Driven Jaynes–Cummings model: lowest level of a sector

A doublet (σz = ±1, σ₊ = σ₋† = |↑⟩⟨↓|) couples to an untruncated oscillator a. In units of a's quantum,
H = a†a + σz + (aσ₊ + a†σ₋) + (σ₊ + σ₋).
Enclose the lowest energy E among the states that H connects to |0,↓⟩ (no quanta).

Bounds are rounded outwards (lower ones down, upper ones up). Gaps, misses and percentage errors come from the printed numbers.

aσ₊ annihilates |0,↓⟩, and σ₊ and a†σ₋ alternately generate |0,↓⟩, |0,↑⟩, |1,↓⟩, |1,↑⟩, |2,↓⟩, …. In this chain d(n) = ⟨n|H|n⟩ and β(n) = ⟨n−1|H|n⟩², counting sites from 0.
|j,↓⟩: d(2j) = j − 1, β(2j) = j.
|j,↑⟩: d(2j+1) = j + 1, β(2j+1) = 1.
Thus d = −1, 1, 0, 2, 1, 3, 2, 4, … and β = 0, 1, 1, 1, 2, 1, 3, 1, ….

For any weight q > 0, a link can lower the energy by at most qψ(n)² + (β/q)ψ(n−1)², by a completed square. So H ≥ diag R, with R(n) = d(n) − q(n) − β(n+1)/q(n+1) and q(0) = 0. The weights q(2j) = j and q(2j+1) = 1.6 give
R(2j) = j − 1 − j − 0.625 = −1.625,
R(2j+1) = j + 1 − 1.6 − 1 = j − 1.6.
So R = −1.625, −1.6, −1.625, −0.6, −1.625, … and E ≥ R(0) = −1.625.

Now keep sites 0 to 6 exact. For the tail, q(2j) = 0.8j and q(2j+1) = 3.2 give
R(2j) = j − 1 − 0.8j − 0.3125 = 0.2j − 1.3125,
R(2j+1) = j + 1 − 3.2 − 1.25 = j − 3.45.
Beyond site 6, R(n) ≥ R(8) = −0.5125 ≥ x = −1.575, so there the pivots of H − x, eliminated inwards by p(n) = d(n) − x − β(n+1)/p(n+1), are at least q(n). From q(7) = 3.2, rounding down:
p(6): 3.575 − 1/3.2 → 3.262
p(5): 4.575 − 3/3.262 → 3.655
p(4): 2.575 − 1/3.655 → 2.301
p(3): 3.575 − 2/2.301 → 2.705
p(2): 1.575 − 1/2.705 → 1.205
p(1): 2.575 − 1/1.205 → 1.745
p(0): 0.575 − 1/1.745 → 0.001
All are positive, so E ≥ −1.575. The state ψ = (50, −29, 24, −9, 5, −1, 1) has Σψ² = 4025 and Σdψ² = −2500 + 841 + 162 + 25 + 3 + 2 = −1467, and the links subtract 2(1450√1 + 696√1 + 216√1 + 45√2 + 5√1 + 1√3) ≥ 4864.7, so ⟨H⟩ ≤ (−1467 − 4864.7)/4025 ≤ −1.573.

The coupling lowers the level by S = d(0) − E ≈ 0.574. Each row is a separate certificate, whose pivots keep more digits than the worked ones.
last site kept | lower (pivots) | upper (chain cut there) | gap/S | time
1 | −2.45 (tail) | −1.41 | 1.8 | 3 ms
2 | −2.45 (tail) | −1.53 | 1.6 | 2 ms
4 | −1.5740 | −1.5719 | 0.0037 | 2 ms
5 | −1.57391 | −1.57331 | 0.0010 | 3 ms
7 | −1.5736894 | −1.5736819 | 1.3e-5 | 3 ms
9 | −1.573686908 | −1.573686858 | 8.7e-8 | 3 ms
(tail): set by the least R further out.

The bound −1.625 misses by 8.9% of S, of which 51% is ⟨R⟩ − R(0) and 49% the dropped squares. Uncertified, ⟨a†a⟩ ≈ 0.177 and ⟨σz⟩ ≈ −0.549.

Second-order perturbation theory about site 0 gives −1 − 1/2 ≈ −1.500, which is too high by 13% of S. Fourth order adds (1/2²)(1/2 − 1/1) ≈ −0.125, and the sum, −1.625, is too low by 8.9% of S.

With the couplings scaled by λ, new round weights, and the miss and S taken from each row's upper bound:
λ | bound from the least R | E | its miss/S
0.25 | −1.0500 | [−1.0318, −1.0317] | 58%
0.5 | −1.2000 | [−1.1321, −1.1320] | 52%
1.5 | −2.750 | [−2.299, −2.298] | 35%
2 | −4.25 | [−3.22, −3.21] | 47%
3 | −9.20 | [−5.47, −5.46] | 84%